Raising a lower bound a few operators at a time: two C–N π bonds and one C–S σ bond of the molecule N#CSO with its C–S bond stretched to 3.85 Å

The molecule CHNOS (SMILES N#CSO), with its C–S bond stretched from 1.69 to 3.85 Å. Bond lengths in Å: N–C 1.15. We keep 6 electrons in 7 localized RHF/6-31G orbitals, and freeze the other 32. Filled in the mean field: 1 = σ(C–S), 2 = π(N–C), 3 = π′(N–C). Empty: 4 = σ*(C–S), 5 = π*(N–C), 6 = π*′(N–C), 7 = outer sp(C). Outer orbitals lie beyond the valence shells.

Let a_p and b_p remove an up and a down electron from orbital p, and E_pq = a_p†a_q + b_p†b_q. Then H = Σ h_pq E_pq + ½ Σ (pq|rs) (E_pq E_rs − δ_qr E_ps) is defined by these rounded integrals, with h_pq = h_qp and (pq|rs) = (qp|rs) = (rs|pq). Any others are set to zero. That can drop small repulsion integrals, apart from their mean field, which we add to h. With that and the rounding, this H is only a model of the active space. Energies are in millihartree.
h11 = −2180, h22 = −2513, h33 = −2512, h44 = −1403, h55 = −2199, h66 = −2199, h77 = −1368, h13 = −1, h14 = −534, h17 = 323, h25 = 41, h36 = 41, h45 = −1, h47 = 250, h57 = 2
(11|11) = 462, (11|22) = 335, (11|33) = 335, (11|44) = 291, (11|55) = 385, (11|66) = 385, (11|77) = 458, (22|22) = 521, (22|33) = 479, (22|44) = 196, (22|55) = 522, (22|66) = 484, (22|77) = 344, (33|33) = 521, (33|44) = 196, (33|55) = 484, (33|66) = 522, (33|77) = 344, (44|44) = 353, (44|55) = 216, (44|66) = 216, (44|77) = 262, (55|55) = 553, (55|66) = 509, (55|77) = 395, (66|66) = 553, (66|77) = 395, (77|77) = 482
(12|12) = 26, (13|13) = 26, (14|14) = 120, (15|15) = 46, (16|16) = 46, (17|17) = 86, (23|23) = 21, (24|24) = 6, (25|25) = 157, (26|26) = 15, (27|27) = 10, (34|34) = 6, (35|35) = 15, (36|36) = 157, (37|37) = 10, (45|45) = 11, (46|46) = 11, (47|47) = 38, (56|56) = 22, (57|57) = 18, (67|67) = 18
(11|14) = 126, (11|17) = −87, (11|25) = −101, (11|36) = −101, (11|47) = −68, (22|14) = 107, (22|17) = −59, (22|25) = 47, (22|36) = 41, (22|47) = −54, (33|14) = 107, (33|17) = −59, (33|25) = 41, (33|36) = 47, (33|47) = −54, (44|14) = −37, (44|17) = −37, (44|25) = −34, (44|36) = −34, (55|14) = 131, (55|17) = −82, (55|25) = 15, (55|36) = 15, (55|47) = −70, (66|14) = 131, (66|17) = −82, (66|25) = 15, (66|36) = 15, (66|47) = −70, (77|14) = 142, (77|17) = −87, (77|25) = −102, (77|36) = −102, (77|47) = −77
(12|15) = −34, (12|24) = 11, (12|45) = −16, (12|57) = 10, (13|16) = −34, (13|34) = 11, (13|46) = −16, (13|67) = 10, (14|17) = −49, (14|25) = −44, (14|36) = −44, (14|47) = −56, (15|24) = −14, (15|27) = 8, (15|45) = 22, (15|57) = −15, (16|34) = −14, (16|37) = 8, (16|46) = 22, (16|67) = −15, (17|25) = 38, (17|36) = 38, (17|47) = 48, (23|56) = 19, (24|45) = −6, (25|36) = 126, (25|47) = 26, (26|35) = 15, (27|57) = −13, (34|46) = −6, (36|47) = 26, (37|67) = −13, (45|57) = −8, (46|67) = −8

E₀ is the lowest energy of this finite-basis H for 6 electrons with total spin 0. ⟨H⟩ is linear in the moments γ_pq = ⟨E_pq⟩ and Γ(pq|rs) = ⟨E_pq E_rs⟩ − δ_qr γ_ps, the spin-free one- and two-electron reduced density matrices (RDMs). As H is real, we can take the state to be real, with γ_pq = γ_qp and Γ(pq|rs) = Γ(rs|pq) = Γ(qp|sr). Minimizing ⟨H⟩ over all values of the moments that meet a chosen set of necessary conditions is a semidefinite program, and gives a lower bound (the variational 2-RDM method, or bootstrap).

Our operators are the excitations E_pq, the triplet excitations M_pq = √6 b_p†a_q, the singlet pairs S_pq = b_q a_p + b_p a_q, the triplet pairs T_pq = √6 a_q a_p, the hole pairs S† and T†, and c_p = √2 a_p and c†. The square roots only clear fractions. Averaging a state over all directions of its spin leaves γ and Γ unchanged, so we always do so, for trial states too. Then γ and Γ determine the averages of our operators' products. Normal ordering gives
⟨E_pq†E_rs⟩ = δ_pr γ_qs + Γ(qp|rs)
⟨M_pq†M_rs⟩ = 3δ_pr γ_qs − Γ(qp|rs) − 2Γ(qs|rp)
⟨S_pq†S_rs⟩ = Γ(pr|qs) + Γ(ps|qr)
⟨T_pq†T_rs⟩ = Γ(pr|qs) − Γ(ps|qr)
For holes, add 2δ_pq w_rs + 2δ_rs w_pq − δ_ps w_rq − δ_rq w_ps to each Γ(pq|rs), where w = δ − γ.

The N-representability conditions that we impose are:
- Sum rules, two for the number of electrons and one for the total spin: Σ γ_pp = 6, Σ_r Γ(pq|rr) = 5γ_pq and Σ_r Γ(pr|rq) = −γ_pq.
- Box bounds: 0 ≤ γ_pp ≤ 2, 0 ≤ Γ(pp|qq) ≤ 4, and any other γ is within ±1 and Γ within ±2.
- ⟨A†A⟩ ≥ 0 for each single operator A above.
- The square O†O has ⟨O†O⟩ ≥ 0 for every real combination O of the operators in a chosen basis, so that their moment matrix ⟨A†B⟩ is positive semidefinite. It has a block for each type of operator, and the constant 1 counts as type E. Complete blocks give the P (S, T), Q (S†, T†) and G (E, M) conditions.

This H is small enough to diagonalize, so we do that first. To make a trial state, we take the main kets of the exact lowest state, and optimize and round their amplitudes. This trial state, which we don't normalize, gives an upper bound. In its kets, pq creates the singlet pair a_p†b_q† + a_q†b_p†, and pp creates a_p†b_p†.
ψ = 100|11 22 33⟩ − 52|22 33 44⟩ − 36|14 22 33⟩ − 15|11 22 66⟩ − 15|11 33 55⟩ − 10|12 33 45⟩ − 10|13 22 46⟩ + 8|22 44 66⟩ + 8|33 44 55⟩ + 6|14 22 66⟩ + 6|14 33 55⟩ − 5|11 25 36⟩ − 5|17 22 33⟩ + 5|22 33 47⟩ + 4|11 23 56⟩ + 4|11 55 66⟩ − 3|11 22 36⟩ − 3|11 25 33⟩ + 3|22 36 44⟩ + 3|25 33 44⟩ + 3|25 36 44⟩ − 3|44 55 66⟩ + 2|12 45 66⟩ + 2|13 46 55⟩ − 2|14 22 36⟩ − 2|14 23 56⟩ − 2|14 25 33⟩ + 2|14 25 36⟩ − 2|14 55 66⟩ − 2|22 33 55⟩ − 2|23 44 56⟩ − |22 34 67⟩ − |24 33 57⟩
Its energy is U ≈ −8623.575, and its correlation energy, counted from its first ket, is 168. The orbitals hold 1.45, 1.91, 1.91, 0.55, 0.09, 0.09 and 0.01 electrons, each rounded separately. By the gap we mean U minus the lower bound, and by a gain or loss a rise or fall of the lower bound. We also solve with complete blocks beforehand, and use that bound and E₀ to judge our progress and decide when to stop.

We start from 99 operators, and add 4 by a quick search that, after each solve, takes the candidate with the highest estimated gain per operator. That gives this basis:
Complete blocks: c, c†
Block E: 1, E11, E13, E14, E16, E17, E22, E25, E31, E33, E34, E36, E41, E43, E44, E46, E47, E52, E55, E61, E63, E64, E66, E77
Block M: M11, M13, M14, M16, M17, M22, M25, M31, M33, M34, M36, M41, M43, M44, M46, M52, M55, M61, M63, M64, M66, M77
Block S: all but S12, S15, S23, S24, S26, S27, S35, S37, S45, S47, S56, S57 and S67
Block S†: S11†, S13†, S14†, S16†, S22†, S25†, S33†, S34†, S36†, S44†, S46†, S55†, S66†, S77†
Block T: T13, T14, T16, T25, T34, T36, T46
Block T†: T13†, T14†, T16†, T25†, T34†, T36†, T46†
The bound is then −8841.0.

At each step we look for single operators or small groups that would rule out the current minimizer, and shortlist them, mainly by cheap estimates that use ψ. We try each candidate by solving again, and keep the one that raises the bound most per operator. Those that we show or work through are picked afterwards: the winner, and a sample that favours large gains and violations. Choices are made before rounding, and ties or very near ties are broken arbitrarily. Gains, losses and computed bounds follow from the rounded gaps, so a very small gain or loss shows as zero. Moments, matrix entries, weights and other diagnostics are each rounded from unrounded values, so they can disagree in the last digits, or show as zero when small. Numbers are computed in floating point unless they are called proved. Proved bounds are rounded outwards, and the windows between them come from the printed numbers, as do percentages. By the minimizer we mean the optimal moments, taken near their analytic centre if they aren't unique.

In tables, O combines the new operators, and perhaps some already in the basis, so that its square has a negative average at the minimizer.

Steps 1 to 3, showing only what we keep:
step | gap | add | O | ⟨O†O⟩ | in ψ | gain
1 | 217.4 | E67 | E46 − E67 | −3.9 | 0.10 | 74.0
2 | 143.4 | S47 | S47 − S55 | −7.7 | 0.11 | 33.9
3 | 109.5 | M47 | M47 + M55 | −7.9 | 0.15 | 31.9

The dual solution is a certificate: it writes ⟨H⟩ as the bound plus nonnegative terms, such as weighted squares. A term's slack is its value in ψ, so the slacks add up to the gap and show where the bound, or ψ, falls short. In a tight certificate, an operator's square can therefore have a large weight only if the operator nearly annihilates ψ. A certificate's split into squares isn't unique, so squares that we quote in different places can come from different splits. If a square averages to −v at the minimizer, forcing it up to zero should raise the bound by about kv²/2, where k is its stiffness. A new operator often gains more than that, since it allows other squares too. One extra solve gives the stiffness of every square: 1/k = gᵀ(∇²Φ)⁻¹g, where g is the gradient of that average with respect to the independent moments, and Φ = −μ Σ log det is the interior-point solver's barrier, summed over the blocks and scalar inequalities, at the central path's point with μ = gap/200.

Step 4. The gap is 77.6. We try 31 candidates, and show 8.
(a) The minimizer has Γ(12|75) = −2 (0.00 in ψ; coefficient 20 in ⟨H⟩, counting every term with this moment) and Γ(15|72) = 2.00 (0.00 in ψ; coefficient 16 in ⟨H⟩). For A = T25† and B = T17†,
⟨A†A⟩ = 6 − 3γ22 − 3γ55 + Γ(22|55) − Γ(25|52) = 0.22
⟨A†B⟩ = Γ(12|75) − Γ(15|72) = −4.00, ⟨B†B⟩ = 6 − 3γ11 − 3γ77 + Γ(11|77) − Γ(17|71) = 1.59
So O = A + 0.8B has ⟨O†O⟩ = −5.2, against 1.1 in ψ.
Adding T17† would give the enlarged matrix the lowest eigenvalue −3.2, whose eigenvector's square has stiffness 5.6, which suggests a gain of 29. It gains 6.8.
(b) The minimizer has Γ(12|75) = −2 (0.00 in ψ; coefficient 20 in ⟨H⟩), Γ(15|72) = 2.00 (0.00 in ψ; coefficient 16 in ⟨H⟩), Γ(11|77) = 0.01, Γ(17|71) = 0.01, Γ(22|55) = 0.00 and Γ(25|52) = 0.00. For O = T17 + T25,
⟨O†O⟩ = [Γ(11|77) − Γ(17|71)] + [Γ(22|55) − Γ(25|52)] + 2[Γ(12|75) − Γ(15|72)] = 0.00 + 0.00 − 8.00 = −8.00, against 0.05 in ψ.
Adding T17 would give eigenvalue −4.0 and stiffness 5.7, so we expect 46. It gains 8.2.
(c) The minimizer has Γ(77|77) = 0.030 (0.000 in ψ) and γ17 = −0.13 (−0.08 in ψ; coefficient 646 in ⟨H⟩). For A = M77, B = M25 and C = M71,
⟨A†A⟩ = 3γ77 − 3Γ(77|77) = 0.016
⟨A†B⟩ = −Γ(25|77) − 2Γ(27|75) = 0.01, ⟨B†B⟩ = 3γ55 − 2Γ(22|55) − Γ(25|52) = 0.40
⟨A†C⟩ = 3γ17 − 3Γ(17|77) = −0.40, ⟨B†C⟩ = −2Γ(15|27) − Γ(17|25) = 0.39, ⟨C†C⟩ = 3γ11 − 2Γ(11|77) − Γ(17|71) = 4.28
So O = A − 0.1B + 0.1C has ⟨O†O⟩ = −0.027, against 0.015 in ψ.
Adding M71 would give eigenvalue −0.10 and stiffness 320, so we expect 1.6. It gains 2.6.
Gains from other candidates: E12 and E57 → 7.6; E21 and E75 → 7.6; E37 → 2.2; M12 and M57 → 6.6; T37 → 4.1.
We keep T17, which takes a triplet pair from σ(C–S) and outer sp(C). Since T17 takes an electron from the nearly empty outer sp(C), it nearly annihilates ψ, and its square averages to about 0 there. The new certificate has T17 in the square of T17 − 0.024 T36 + …, with weight 109, and its cross terms with T17 supply 5.2 of the coefficient 16 of Γ(16|73) in ⟨H⟩.

Step 5. The gap is 69.4. We try 30 candidates, and show 14.
(a) The minimizer has Γ(77|77) = 0.031 (0.000 in ψ) and γ17 = −0.13 (−0.08 in ψ; coefficient 646 in ⟨H⟩). For A = M77 and B = M71,
⟨A†A⟩ = 3γ77 − 3Γ(77|77) = 0.016
⟨A†B⟩ = 3γ17 − 3Γ(17|77) = −0.40, ⟨B†B⟩ = 3γ11 − 2Γ(11|77) − Γ(17|71) = 4.28
So O = A + 0.1B has ⟨O†O⟩ = −0.021, against 0.013 in ψ.
Adding M71 would give eigenvalue −0.10 and stiffness 340, so we expect 1.7. It gains 2.7.
(b) The minimizer has Γ(25|47) = −0.16 (−0.01 in ψ; coefficient 52 in ⟨H⟩) and Γ(25|36) = −0.40 (−0.27 in ψ; coefficient 252 in ⟨H⟩). For A = E25, B = E63, C = E74 and D = E52,
⟨A†A⟩ = γ55 + Γ(25|52) = 0.134
⟨A†B⟩ = Γ(25|36) = −0.405, ⟨B†B⟩ = γ33 + Γ(36|63) = 1.79
⟨A†C⟩ = Γ(25|47) = −0.162, ⟨B†C⟩ = Γ(36|74) = 0.06, ⟨C†C⟩ = γ44 + Γ(47|74) = 0.73
⟨A†D⟩ = Γ(25|25) = −0.285, ⟨B†D⟩ = Γ(25|63) = 0.12, ⟨C†D⟩ = Γ(25|74) = 0.06, ⟨D†D⟩ = γ22 + Γ(25|52) = 1.80
So O = A + 0.2B + 0.2C + 0.1D has ⟨O†O⟩ = −0.019, against 0.045 in ψ.
Adding E74 would give eigenvalue −0.051 and stiffness 1400, so we expect 1.8. It gains 5.6.
Gains from other candidates: E37 → 2.0; E45 → 0.0; E71 → 4.8; M35 → 0.0; M37 → 0.6; M45 → 0.0; S37 → 0.6; S12†, S15† and S24† → 0.2; S17† → 1.6; S47† → 0.6; T37 → 4.0; T47 → 4.7.
We keep E74, which moves an electron from σ*(C–S) to outer sp(C).

Step 6. The gap is 63.8. We try 30 candidates, and show 7.
Slack in each block or other part of the certificate, leaving out any that rounds to zero: single operators 1, E 22, M 22, S 10, S† 3, T 5, c 1.
Terms with most slack, taking at most one from each block: the square of M25 − 0.78 M55 − 0.48 M22 − 0.32 M33 + … with weight 65 has 16; the square of E17 + 0.94 E36 + 0.7 E25 − 2.92 + … with weight 138 has 13.
The minimizer has γ14 = −0.12 (−0.22 in ψ; coefficient −1068 in ⟨H⟩) and Γ(14|41) = −0.04 (0.13 in ψ; coefficient 120 in ⟨H⟩). For A = S14†, B = S11†, C = S22† and D = S47†,
⟨A†A⟩ = 2 − γ11 − γ44 + Γ(11|44) + Γ(14|41) = 0.2637
⟨A†B⟩ = −2γ14 + 2Γ(11|14) = −0.3983, ⟨B†B⟩ = 4 − 4γ11 + 2Γ(11|11) = 0.7078
⟨A†C⟩ = 2Γ(12|42) = 0.0759, ⟨B†C⟩ = 2Γ(12|12) = −0.0119, ⟨C†C⟩ = 4 − 4γ22 + 2Γ(22|22) = 0.248
⟨A†D⟩ = −γ17 + Γ(14|47) + Γ(17|44) = 0.0649, ⟨B†D⟩ = 2Γ(14|17) = 0.173, ⟨C†D⟩ = 2Γ(24|27) = −0.047, ⟨D†D⟩ = 2 − γ44 − γ77 + Γ(44|77) + Γ(47|74) = 1.33
So O = A + 0.6B − 0.3C − 0.14D has ⟨O†O⟩ = −0.0035, against 0.033 in ψ.
Adding S47† would give eigenvalue −0.019 and stiffness 1600, so we expect 0.3. It gains 0.8.
Other candidates:
add | lowest eigenvector of the enlarged matrix | eigenvalue −v | eigenvector's square in ψ | k | kv²/2 | gain
E71 | 0.6 E36 + 0.5 E17 + 0.4 E25 + 0.1 E71 + … | −0.028 | 0.042 | 7100 | 2.8 | 5.0
E76 | 0.6 E46 + 0.5 E67 + 0.4 E16 − 0.4 E76 + … | −0.017 | 0.039 | 1600 | 0.2 | 0.7
M35 | 0.7 M35 − 0.7 M34 − 0.1 M31 − 0.06 M61 + … | −0.46 | 0.063 | 0.037 | <0.1 | 0.0
M71 | 0.5 M77 − 0.5 M25 − 0.4 M17 + 0.1 M71 + … | −0.087 | 0.12 | 370 | 1.4 | 2.6
S67 | 0.8 S67 − 0.5 S46 + 0.2 S13 − 0.2 S16 + … | −0.075 | 0.037 | 280 | 0.8 | 1.5
S15†, S24† | 0.5 S24† + 0.5 S25† − 0.4 S15† − 0.4 S14† + … | −0.13 | 0.085 | 0.078 | <0.1 | 0.0
We keep E71, which moves an electron from σ(C–S) to outer sp(C).

Step 7. The gap is 58.8. We try 32 candidates, and show 4.
Gains from some candidates: E37 → 1.2; M45 → 0.0; M71 → 1.5; S17† → 1.6.
A larger group can help where its members can't. So when progress is slow, we may also add many of a block's operators at once, and repeatedly drop those that the certificate needs least. Of the groups along the way that are small enough for one step (never over 14) and keep over 15% of the gain that the pruning starts with, we take the one that gains most per operator. Blocks that are hardly violated or lack fewer than four operators are left out. A dash means that the operators added gain too little to be worth pruning, or that pruning left no such group.
block | lowest eigenvalue if complete | missing operators | gain from all | group left by pruning | its gain | per operator
E | −0.57 | 23 | 28.1 | E23, E56 | 6.7 | 3.4
M | −0.63 | 26 | 5.7 | M35, M71 | 1.5 | 0.75
S | −0.42 | 12 | 20.0 | S12, S15, S23, S24, S26, S35, S45, S56, S57 | 16.7 | 1.9
S† | −0.26 | 14 | 9.2 | S17†, S23†, S56† | 3.6 | 1.2
T | −0.40 | 13 | 3.8 | – | – | –
T† | −0.56 | 14 | 0.1 | – | – | –
We keep E23 and E56.

Step 8. The gap is 52.1. We try 29 candidates, and show 9.
The minimizer has Γ(45|55) = 0.11 (0.00 in ψ; coefficient 0 in ⟨H⟩), Γ(55|55) = 0.12 (0.05 in ψ), γ55 = 0.13, Γ(44|55) = 0.10 and Γ(45|54) = −0.03. For O = M55 + 0.8 M45,
⟨O†O⟩ = [3γ55 − 3Γ(55|55)] + 0.64[3γ55 − 2Γ(44|55) − Γ(45|54)] − 4.8Γ(45|55) = 0.03 + 0.14 − 0.53 = −0.36, against 0.24 in ψ.
Adding M45 would give eigenvalue −0.49 and stiffness 0.019, so we expect less than 0.1. It gains 0.0. The new minimizer satisfies this square mainly by moving Γ(45|55) from 0.11 to 0.00.
Other candidates:
add | eigenvector | −v | in ψ | k | kv²/2 | gain
E37 | 0.8 E37 + 0.4 E67 + 0.3 E46 + 0.3 E31 + … | −0.036 | 0.016 | 86 | 0.1 | 1.0
M24 | 0.7 M25 − 0.7 M24 − 0.1 M22 + 0.1 M41 + … | −0.46 | 0.10 | 0.029 | <0.1 | 0.0
M71 | 0.6 M77 − 0.5 M25 − 0.4 M36 + 0.1 M71 + … | −0.066 | 0.086 | 390 | 0.8 | 1.8
M74 | 0.6 M36 − 0.5 M25 − 0.4 M14 + 0.1 M74 + … | −0.027 | 0.083 | 79 | <0.1 | 0.1
S45 | 0.7 S45 − 0.5 S55 − 0.4 S44 − 0.2 S11 + … | −0.26 | 0.040 | 0.057 | <0.1 | 0.0
S67 | 0.8 S67 − 0.5 S46 + 0.2 S13 − 0.2 S16 + … | −0.035 | 0.014 | 63 | <0.1 | 0.3
S17† | 0.7 S11† + 0.5 S14† + 0.3 S22† − 0.2 S17† + … | −0.033 | 0.053 | 1200 | 0.7 | 1.6
T24† | 0.8 T24† + 0.6 T25† − 0.05 T14† + … | −0.27 | 0.13 | 0.088 | <0.1 | 0.0
We keep M71, which moves an electron from σ(C–S) to outer sp(C) and flips its spin.

Step 9. The gap is 50.3. We try 32 candidates, and show 5.
Gains from some candidates: E37 → 0.3; E45 → 0.0; M45 → 0.0; S17† → 1.2; T47 → 1.1.
We again try pruning whole blocks.
block | lowest eigenvalue if complete | missing operators | gain from all | group left by pruning | its gain | per operator
E | −0.53 | 21 | 19.8 | E12, E15, E42, E45 | 7.6 | 1.9
M | −0.60 | 25 | 3.9 | M35, M62 | 0.7 | 0.35
S | −0.38 | 12 | 13.1 | S12, S15, S23, S24, S45, S56, S57 | 9.4 | 1.3
S† | −0.26 | 14 | 5.6 | S12†, S17† | 1.2 | 0.60
T | −0.39 | 13 | 2.1 | – | – | –
T† | −0.38 | 14 | 0.5 | – | – | –
We keep E12, E15, E42 and E45.

Step 10. The gap is 42.7. We try 24 candidates, and show 7.
Terms with most slack: the square of E36 + 0.95 E25 + 0.59 E33 − 2.34 + … with weight 148 has 8; the square of M17 + 0.78 M36 + 0.76 M25 + 0.52 M11 + … with weight 22 has 5.
The minimizer has Γ(17|72) = −0.39 (0.00 in ψ; coefficient 0 in ⟨H⟩), Γ(11|77) = 0.01, Γ(12|77) = 0.01, Γ(17|71) = 0.01, Γ(22|77) = 0.01 and Γ(27|72) = −0.01. For O = S17 + S27,
⟨O†O⟩ = [Γ(11|77) + Γ(17|71)] + [Γ(22|77) + Γ(27|72)] + 2[Γ(12|77) + Γ(17|72)] = 0.02 + 0.00 − 0.76 = −0.74, against 0.012 in ψ.
Adding S27 would give eigenvalue −0.39 and stiffness 0.18, so we expect less than 0.1. It gains 0.0. The new minimizer satisfies this square mainly by moving Γ(17|72) from −0.39 to −0.01.
Other candidates:
add | eigenvector | −v | in ψ | k | kv²/2 | gain
E51 | 0.8 E15 − 0.3 E36 − 0.2 E25 + 0.2 E51 + … | −0.050 | 0.082 | 150 | 0.2 | 1.7
M12 | 0.6 M12 + 0.5 M22 − 0.3 M77 − 0.3 M66 + … | −1.6 | 0.74 | 0.11 | 0.1 | 0.1
M21 | 0.7 M21 − 0.4 M77 − 0.4 M66 + 0.3 M33 + … | −1.2 | 0.11 | 0.11 | 0.1 | 0.0
S17† | 0.7 S11† + 0.5 S14† − 0.3 S25† − 0.2 S17† + … | −0.018 | 0.052 | 3000 | 0.5 | 0.8
T27 | 0.7 T17 − 0.7 T27 − 0.06 T25 | −0.39 | 0.009 | 0.18 | <0.1 | 0.0
T23† | 0.7 T23† + 0.7 T13† − 0.04 T34† + … | −0.40 | 0.049 | 1.1 | 0.1 | 0.0
We keep E51, which moves an electron from σ(C–S) to π*(N–C).

Step 11. The gap is 41.0. We try 24 candidates, and show 8.
add | eigenvector | −v | in ψ | k | kv²/2 | gain
E21 | 0.7 E21 − 0.4 E22 + 0.3 E11 + 0.2 E36 + … | −0.48 | 0.33 | 1.3 | 0.1 | 1.1
E54 | 0.6 E55 − 0.4 E44 + 0.4 E14 − 0.3 E54 + … | −0.040 | 0.063 | 35 | <0.1 | 0.2
M12 | 0.6 M12 + 0.5 M22 − 0.3 M77 − 0.3 M66 + … | −1.7 | 0.73 | 0.12 | 0.2 | 0.1
M21 | 0.7 M21 − 0.4 M77 − 0.4 M66 + 0.3 M33 + … | −1.4 | 0.12 | 0.11 | 0.1 | 0.0
S27 | 0.7 S27 + 0.7 S17 + 0.2 S44 + 0.1 S11 + … | −0.48 | 0.004 | 0.17 | <0.1 | 0.0
S12† | 0.7 S12† + 0.4 S34† − 0.4 S22† + 0.3 S11† + … | −0.82 | 0.065 | 0.47 | 0.2 | 0.0
T47 | 0.7 T47 − 0.6 T36 + 0.2 T17 − 0.05 T14 + … | −0.046 | 0.019 | 21 | <0.1 | 0.9
T23† | 0.7 T23† + 0.7 T13† + 0.2 T14† − 0.06 T36† + … | −0.42 | 0.050 | 1.0 | 0.1 | 0.0
We keep E21, which moves an electron from σ(C–S) to π(N–C).

Step 12. The gap is 39.9. We try 27 candidates, and show 7.
Gains from some candidates: E24 → 0.7; E54 → 0.3; M23 → 0.0; M32 → 0.0; S17† → 0.7; S47† → 0.5; T47 → 0.8.
We again try pruning whole blocks.
block | lowest eigenvalue if complete | missing operators | gain from all | group left by pruning | its gain | per operator
E | −0.83 | 15 | 9.4 | E32, E57, E65 | 3.9 | 1.3
M | −2.1 | 25 | 2.4 | M35, M62, M74 | 0.5 | 0.17
S | −0.61 | 12 | 5.2 | S12, S15, S23, S24, S26, S27, S35, S37, S45, S56, S57, S67 | 5.2 | 0.43
S† | −1.0 | 14 | 1.8 | – | – | –
T | −0.33 | 13 | 3.2 | T15, T27, T45, T47 | 2.2 | 0.55
T† | −0.67 | 14 | 0.3 | – | – | –
We keep E32, E57 and E65.

Step 13. The gap is 36.0. We try 25 candidates, and show 12.
(a) The minimizer has Γ(13|42) = −0.36 (0.00 in ψ; coefficient 0 in ⟨H⟩) and Γ(22|33) = 3.19 (3.66 in ψ). For A = T14† and B = T23†,
⟨A†A⟩ = 6 − 3γ11 − 3γ44 + Γ(11|44) − Γ(14|41) = 0.04
⟨A†B⟩ = Γ(12|43) − Γ(13|42) = 0.48, ⟨B†B⟩ = 6 − 3γ22 − 3γ33 + Γ(22|33) − Γ(23|32) = 0
So O = A − B has ⟨O†O⟩ = −0.92, against 0.12 in ψ.
Adding T23† would give eigenvalue −0.46 and stiffness 1.0, so we expect 0.1. It gains 0.0. The new minimizer satisfies this square mainly by moving Γ(12|43) from 0.12 to −0.24.
(b) The minimizer has Γ(17|72) = −0.09 (0.00 in ψ; coefficient 0 in ⟨H⟩), γ77 = 0.02, Γ(17|71) = 0.01 and Γ(27|72) = −0.02. For O = E27 + 0.9 E17,
⟨O†O⟩ = [γ77 + Γ(27|72)] + 0.81[γ77 + Γ(17|71)] + 1.8Γ(17|72) = 0.000 + 0.024 − 0.162 = −0.138, against 0.007 in ψ.
Adding E27 would give eigenvalue −0.12 and stiffness 0.17, so we expect less than 0.1. It gains 0.3.
(c) The minimizer has Γ(37|64) = −0.020 (0.000 in ψ; coefficient 0 in ⟨H⟩), Γ(34|67) = 0.018 (0.000 in ψ; coefficient 0 in ⟨H⟩), Γ(36|63) = 0.027 (0.001 in ψ; coefficient 157 in ⟨H⟩), Γ(33|66) = 0.028, Γ(44|77) = 0.007 and Γ(47|74) = 0.002. For O = T36 − 0.9 T47,
⟨O†O⟩ = [Γ(33|66) − Γ(36|63)] + 0.81[Γ(44|77) − Γ(47|74)] − 1.8[Γ(34|67) − Γ(37|64)] = 0.001 + 0.004 − 0.068 = −0.063, against 0.047 in ψ.
Adding T47 would give eigenvalue −0.053 and stiffness 58, so we expect 0.1. It gains 0.8.
Gains from other candidates: E24 → 0.7; E54 → 0.3; M21 → 0.0; M24 → 0.0; M57 → 0.0; M74 → 0.3; S67 → 0.2; S17† → 0.7; T37 → 0.2.
We keep T47, which takes a triplet pair from σ*(C–S) and outer sp(C). Since T47 takes an electron from the nearly empty outer sp(C), it nearly annihilates ψ, and its square averages to only 0.0007 there. The new certificate has T47 in the square of T17 + 0.54 T47 − 0.06 T14 − 0.03 T25 + …, with weight 117, and its cross terms with T47 supply 126 of the coefficient 284 of Γ(14|77) in ⟨H⟩.

Step 14. The gap is 35.2. We try 25 candidates, and show 8.
Slack by part: single operators 1.1, E 20.5, M 4.7, S 3.4, S† 1.8, T 3.7.
(a) The minimizer has Γ(24|64) = −0.14 (0.00 in ψ; coefficient 0 in ⟨H⟩), Γ(11|11) = 1.32, Γ(12|16) = −0.01, Γ(14|14) = −0.54, Γ(22|66) = 0.12, Γ(26|62) = −0.11 and Γ(44|44) = 0.34. For O = S26 + 0.6 S44 + 0.3 S11,
⟨O†O⟩ = [Γ(22|66) + Γ(26|62)] + 0.72Γ(44|44) + 0.18Γ(11|11) + 2.4Γ(24|64) + 1.2Γ(12|16) + 0.72Γ(14|14) = 0.01 + 0.24 + 0.24 − 0.34 − 0.01 − 0.39 = −0.25, against 0.066 in ψ.
Adding S26 would give eigenvalue −0.24 and stiffness 0.17, so we expect less than 0.1. It gains 0.0. The new minimizer satisfies this square mainly by moving Γ(24|64) from −0.14 to −0.03.
(b) The minimizer has Γ(13|42) = −0.38 (0.00 in ψ; coefficient 0 in ⟨H⟩) and Γ(22|33) = 3.26 (3.66 in ψ). For A = T14† and B = T23†,
⟨A†A⟩ = 6 − 3γ11 − 3γ44 + Γ(11|44) − Γ(14|41) = 0.02
⟨A†B⟩ = Γ(12|43) − Γ(13|42) = 0.44, ⟨B†B⟩ = 6 − 3γ22 − 3γ33 + Γ(22|33) − Γ(23|32) = 0
So O = A − B has ⟨O†O⟩ = −0.86, against 0.12 in ψ.
Adding T23† would give eigenvalue −0.43 and stiffness 1.0, so we expect 0.1. It gains 0.0. The new minimizer satisfies this square mainly by moving Γ(12|43) from 0.06 to −0.23.
(c) The minimizer has Γ(13|42) = −0.38 (0.00 in ψ; coefficient 0 in ⟨H⟩) and Γ(12|24) = −0.01 (0.22 in ψ; coefficient 22 in ⟨H⟩). For A = E24, B = E13 and C = E21,
⟨A†A⟩ = γ44 + Γ(24|42) = 0.22
⟨A†B⟩ = Γ(13|42) = −0.38, ⟨B†B⟩ = γ33 + Γ(13|31) = 0.47
⟨A†C⟩ = γ14 + Γ(12|24) = −0.11, ⟨B†C⟩ = Γ(12|13) = −0.08, ⟨C†C⟩ = γ11 + Γ(12|21) = 0.14
So O = A + 0.7B + 0.6C has ⟨O†O⟩ = −0.23, against 0.35 in ψ.
Adding E24 would give eigenvalue −0.20 and stiffness 1.2, so we expect less than 0.1. It gains 0.7.
Gains from other candidates: E75 → 0.6; M24 → 0.0; M74 → 0.4; S17† → 0.7; T67 → 0.2.
We keep E24, which moves an electron from σ*(C–S) to π(N–C).

Step 15. The gap is 34.5. We try 31 candidates, and show 8.
add | eigenvector | −v | in ψ | k | kv²/2 | gain
M21 | 0.5 M21 − 0.5 M77 + 0.3 M11 − 0.3 M66 + … | −0.15 | 0.11 | 0.26 | <0.1 | 0.0
M57 | 0.7 M57 + 0.5 M55 + 0.3 M66 − 0.3 M22 + … | −0.20 | 0.070 | 0.74 | <0.1 | 0.0
M74 | 0.6 M36 + 0.4 M77 + 0.4 M25 + 0.1 M74 + … | −0.018 | 0.031 | 540 | 0.1 | 0.5
S67 | 0.9 S67 − 0.4 S46 + 0.1 S13 + 0.1 S16 + … | −0.021 | 0.010 | 81 | <0.1 | 0.2
S17† | 0.6 S11† + 0.4 S14† + 0.4 S22† − 0.2 S17† + … | −0.023 | 0.028 | 1400 | 0.4 | 0.8
S23† | 0.7 S23† + 0.6 S11† + 0.3 S14† + 0.3 S44† + … | −0.24 | 0.045 | 1.1 | <0.1 | 0.0
S47† | 0.7 S11† + 0.6 S14† − 0.2 S22† − 0.1 S47† + … | −0.015 | 0.027 | 2300 | 0.3 | 0.6
T23† | 0.8 T23† + 0.6 T14† + 0.2 T13† − 0.05 T34† + … | −0.12 | 0.057 | 1.9 | <0.1 | 0.0
We keep S17†, which puts a singlet pair into σ(C–S) and outer sp(C).

Step 16. The gap is 33.7. We try 30 candidates, and show 4.
Gains from some candidates: E54 → 0.5; E75 → 0.4; M57 → 0.0; T67 → 0.2.
We again try pruning whole blocks.
block | lowest eigenvalue if complete | missing operators | gain from all | group left by pruning | its gain | per operator
E | −0.12 | 11 | 4.2 | E26, E35 | 1.8 | 0.90
M | −0.36 | 25 | 1.2 | M26, M35, M53, M62, M74 | 0.6 | 0.12
S | −0.18 | 12 | 3.3 | S12, S15, S23, S24, S27, S37, S45, S56, S57, S67 | 3.1 | 0.31
S† | −0.34 | 13 | 0.4 | – | – | –
T | −0.11 | 12 | 1.2 | T15, T27, T37, T45, T57, T67 | 0.8 | 0.13
T† | −0.19 | 14 | 0.7 | – | – | –
We keep E26 and E35.

Step 17. The gap is 31.9. We try 32 candidates, and show 5.
Gains from some candidates: E75 → 0.4; M57 → 0.0; M74 → 0.5; S15, S24 and S45 → 0.1; T47† → 0.0.
We again try pruning whole blocks.
block | lowest eigenvalue if complete | missing operators | gain from all | group left by pruning | its gain | per operator
E | −0.090 | 9 | 2.4 | E27, E37, E54 | 1.8 | 0.60
M | −0.34 | 25 | 1.1 | – | – | –
S | −0.19 | 12 | 3.2 | S12, S15, S23, S24, S27, S37, S45, S56, S57, S67 | 3.1 | 0.31
S† | −0.24 | 13 | 0.4 | – | – | –
T | −0.086 | 12 | 1.0 | – | – | –
T† | −0.065 | 14 | 0.3 | – | – | –
We keep E27, E37 and E54.

With 26 operators added, the bound is −8653.7 and the gap is 30.1. We stop here, because little is left to gain in this way.

To judge what completing one block would gain, we can add up kv²/2 over the negative eigenvectors that it would have at the last minimizer:
block | lowest eigenvalue | Σ kv²/2 | gain
E | −0.012 | <0.1 | 0.6
M | −0.71 | 0.2 | 0.5
S | −0.35 | 0.2 | 2.1
S† | −0.45 | 0.2 | 0.5
T | −0.13 | 0.2 | 0.6
T† | −0.27 | 0.2 | 0.4
Completing every block, which gives all of P, Q and G, would leave a gap of 26.49. Adding the T1 and T2 conditions as well, ⟨O†O + OO†⟩ ≥ 0 for every cubic O, would leave 5.76.

To see which of the first 16 choices still matter, we take each out of the final basis in turn:
operators | gain when added | loss if removed now
E67 | 74.0 | 2.6
S47 | 33.9 | 1.2
M47 | 31.9 | 1.2
T17 | 8.2 | 0.6
E74 | 5.6 | 2.9
E71 | 5.0 | 4.4
E23, E56 | 6.7 | 4.1
M71 | 1.8 | 0.2
E12, E15, E42, E45 | 7.6 | 12.3
E51 | 1.7 | 1.0
E21 | 1.1 | 3.9
E32, E57, E65 | 3.9 | 5.6
T47 | 0.8 | 0.6
E24 | 0.7 | 1.9
S17† | 0.8 | 0.7
E26, E35 | 1.8 | 1.9

A cheaper search takes the candidate with the highest score per operator at each step, without trying the others. Let −v be the lowest eigenvalue that the candidate's block would have at the minimizer, and s the average in ψ of that eigenvector's square. To offset the factors √6, we divide the violations in blocks M, T and T† by 3 before comparing them. From the same start, each score picks up to 13 operators, and stops sooner if it finds no candidate that fits. These are its picks, and the gap after each:
By the violation v: S47 → 152.2; E37 → 113.9; M47 → 80.7; T17 → 72.6; E45 → 72.6; S15 → 72.6; S24 → 72.5; E35 → 72.5; M45 → 72.4; S24† → 72.3; S15† → 72.3; S45 → 71.6; S12† → 70.7.
By the relative violation v/(v + s): S47 → 152.2; E37 → 113.9; T17 → 105.4; S67 → 100.9; T47 → 96.9; T57 → 96.9; M47 → 64.6; S57 → 64.6; S45 → 64.6; E35 → 64.6; S56 → 64.6; S15 → 63.9; E24 → 63.9.
By their product v²/(v + s): S47 → 152.2; E37 → 113.9; M47 → 80.7; T17 → 72.6; S45 → 72.6; E45 → 72.6; S15 → 72.3; S24 → 72.0; E35 → 72.0; S57 → 71.8; S56 → 71.7; S24† → 71.6; S12† → 71.6.
The search above, which also added many operators at once and pruned them, left 42.7 after 13 operators.

The sum-of-squares certificate for the conditions that we chose, rounded to rational numbers and verified in exact arithmetic, proves E₀ ≥ −8653.7. These are some of its main squares:
weight | operator | slack
216 | E25 + 0.57 E36 + 0.49 E22 − 1.88 + … | 4.5
193 | E17 + 0.47 E47 − 0.28 E14 + 0.25 + … | 1.5
144 | E36 + 0.36 E33 + 0.3 E55 − 1.31 + … | 1.6
45 | M55 + 0.98 M66 + 0.9 M22 + 0.89 M33 + … | 0.6
30 | S44 − 0.75 S14 + 0.3 S11 + 0.29 S66 + … | 0.4
22 | S11† + 0.94 S14† − 0.24 S17† − 0.22 S36† + … | 1.3
To see why S44 and S11 go together, note that S44|22 33 44⟩ = S11|11 22 33⟩. These kets have amplitudes −52 and 100 in ψ, so they cancel in S44 + 0.52 S11. Its square averages to 0.0022 in ψ, against 0.68 for S44 alone.
Note that S14†|14 22 33⟩ = −S11†|22 33 44⟩. These kets have amplitudes −36 and −52 in ψ, so they cancel in S14† + 0.69 S11†. Its square averages to 0.024 in ψ, against 0.34 for S14† alone.

With the trial state, we have proved −8653.7 ≤ E₀ ≤ −8623.5, a window of 30.2, or 18% of ψ's correlation energy. Our earlier diagonalization gave E₀ ≈ −8627.9, so the lower bound is off by 25.8 and the upper by 4.4.